Sums of squares for the gap of a qutrit chain with a matrix-product ground state

On an infinite chain with the states |0⟩, |1⟩, |2⟩, Ω has amplitudes ⋯A(s₁)A(s₂)⋯, where
A(0) = [[0,0,0], [1,0,0], [0,2,0]]
A(1) = [[3,0,0], [0,1,0], [0,0,2]]
A(2) = [[0,2,0], [0,0,−2], [0,0,0]]
In H = Σhᵢ, each h = 3P₁ + 3P₂ + P₃ + 2P₄ + 3P₅ + 2P₆ + P₇ acts on 3 adjacent sites. The P's project on the spans of these vectors:
P₁: |000⟩
P₂: |222⟩
P₃: |001⟩ − |010⟩ − |100⟩; 2|010⟩ − |100⟩
P₄: |002⟩ + |020⟩ − |101⟩ + |110⟩; |020⟩ + 2|101⟩ + 2|200⟩; 2|002⟩ − |020⟩ − 2|110⟩ − |200⟩; 2|011⟩ − |020⟩ − |101⟩ − |110⟩ + 3|200⟩
P₅: |021⟩ − |102⟩; |120⟩ − |201⟩; 4|012⟩ − |021⟩ − |102⟩ − |120⟩ + 3|210⟩; 18|012⟩ − 9|021⟩ − 10|102⟩ − 10|111⟩ + 25|120⟩ + 26|201⟩ − 18|210⟩
P₆: |022⟩ − |121⟩ + |202⟩ + |211⟩; 2|121⟩ + |202⟩ + 2|220⟩; 2|022⟩ − |202⟩ − 2|211⟩ − |220⟩; 2|112⟩ − |121⟩ − |202⟩ − |211⟩ + 3|220⟩
P₇: |122⟩ − |212⟩ − |221⟩; 2|212⟩ − |221⟩
Bound the bulk gap Δ.

All bounds are rounded outwards (lower ones down, upper ones up). The percentage width comes from the printed bounds, as does the percentage after “at least”, which is rounded down.

The entries of A(s₁)A(s₂)A(s₃) give the 3-site states that occur in Ω:
(1,1): 27|111⟩ + 6|120⟩ + 6|201⟩ + 2|210⟩
(1,2): 18|112⟩ + 6|121⟩ + 4|202⟩ + 2|211⟩ − 8|220⟩
(1,3): −12|122⟩ − 4|212⟩ − 8|221⟩
(2,1): 9|011⟩ + 2|020⟩ + 3|101⟩ + |110⟩ − 4|200⟩
(2,2): 6|012⟩ + 2|021⟩ + 2|102⟩ + |111⟩ − 4|120⟩ − 4|201⟩ − 8|210⟩
(2,3): −4|022⟩ − 2|112⟩ − 4|121⟩ + 8|202⟩ − 8|211⟩
(3,1): 6|001⟩ + 2|010⟩ + 4|100⟩
(3,2): 4|002⟩ + 2|011⟩ − 8|020⟩ + 4|101⟩ + 8|110⟩
(3,3): −4|012⟩ − 8|021⟩ − 8|102⟩ + 8|111⟩
They span 9 of 27 dimensions. Products of length 2 span all 3×3 matrices and 3 sites have exactly 9 zero-energy states. So on any longer stretch those differ only by their end indices, and Ω is the infinite chain's only one.

The transfer map E(X) = ΣA(s)XA(s)ᵀ is [[9,4,0], [1,1,4], [0,4,4]] on X₁₁,X₂₂,X₃₃, [[3,−4], [2,2]] on X₁₂,X₂₃ (likewise transposed) and 6 on X₁₃ (likewise transposed). From (x − 6)²(x² − 5x + 14)²(x³ − 14x² + 29x + 124) = 0 its top eigenvalue is λ = 9.682, with left eigenvector L = diag(1, 0.6819, 0.4801) and right R = diag(1, 0.1705, 0.1200). The next in modulus is 6.34, so the correlation length is 2.36.

One site has density matrix [[0.089,0,0], [0,0.822,0], [0,0,0.089]]. A single mode Σₓe^(ikx)(Oₓ − ⟨O⟩)Ω is orthogonal to Ω, so Δ is at most its energy f/S, where f and S are the Fourier sums over all x of ⟨O₀†HOₓ⟩ and of the connected Cₓ = ⟨O₀†Oₓ⟩. Cₓ and S come from unrounded values. Leaving out each O that repeats a bound:
O | ⟨O⟩ | C₀, C₁, C₂ | f | k | S | Δ ≤
|0⟩⟨0| | 0.0888 | 0.0809, 0.00956, 0.00139 | 0.3057 − 0.1122 cos k − 0.05456 cos 2k | 0 | 0.1130 | 1.23
|0⟩⟨1| | 0 | 0.822, 0.0245, 0.0169 | 2.836 − 1.054 cos k + 0.2865 cos 2k | 0 | 0.9134 | 2.27
|0⟩⟨2| | 0 | 0.0888, −0.00845, −0.00524 | 0.3214 − 0.1939 cos k − 0.06464 cos 2k | 0 | 0.04435 | 1.42
|1⟩⟨0| | 0 | 0.0888, 0.0245, 0.0169 | 0.255 − 0.0272 cos k + 0.0626 cos 2k | 0 | 0.180 | 1.62
Optimizing a plane wave of one tensor B that replaces the A's on 1, 2, 3, 4 sites (18, 54, 162, 486 parameters, 1 s) gives Δ ≤ 0.448, 0.423, 0.399, 0.392 at k = 0.

Lower bounds. Let εₘ be the least nonzero level of m consecutive terms with open ends. Terms more than 2 apart commute, so their products are ≥ 0, and ‖h‖ ≤ 3. Squaring the block and adding its translates, as Knabe did, then gives Δ ≥ (mεₘ − 2² × 3)/(m − 2), which no length below makes positive. More flexibly, a semidefinite program makes Σᵢⱼhᵢhⱼ/(m − |i − j|) − γΣhᵢ/m + Y⊗1 − 1⊗Y ≥ 0 on the block, where Y acts on the excited states of m − 1 terms, within each class of strings that they connect. Over all translates Y cancels and only distant products are missing, so H² ≥ γH and Δ ≥ γ.
m | largest matrix | εₘ ≥ | unknowns in Y | γ | seconds
3 | 51 | 0.6315 | 458 | fails (≈ −0.16) | 0.1
4 | 141 | 0.4729 | 4210 | 0.111 | 18
5 | 393 | 0.4369 | – | not run | 0.4

What mattered at m = 4. Each version of that inequality is limited by a worst block state (uncertified), whose products at distance 0, 1, … add up to about the best γ, in units of its energy.
version | % of its energy in the leading parts of h | products by distance | γ
Y = 0 | P₄: 32, P₆: 32, P₅: 28, P₃: 4, the rest: 4 | 2.214, −0.812, −2.250, 0.097 | none
no products beyond distance 2 | P₄: 30, P₆: 30, P₅: 27, P₃: 6, the rest: 7 | 2.148, −0.444, −1.752 | none
full | P₄: 31, P₆: 31, P₅: 25, P₃: 6, the rest: 7 | 2.117, −0.379, −1.720, 0.093 | 0.111
The best trial state puts <1, <1, 7, 31, 24, 31, 7% of its energy in P₁, P₂, P₃, P₄, P₅, P₆, P₇.

So 0.111 ≤ Δ ≤ 0.392, a width of 72% of the upper bound. The level ε₅ exceeds Δ by at least 11%. A ring of 9 sites has gap 0.328 (uncertified).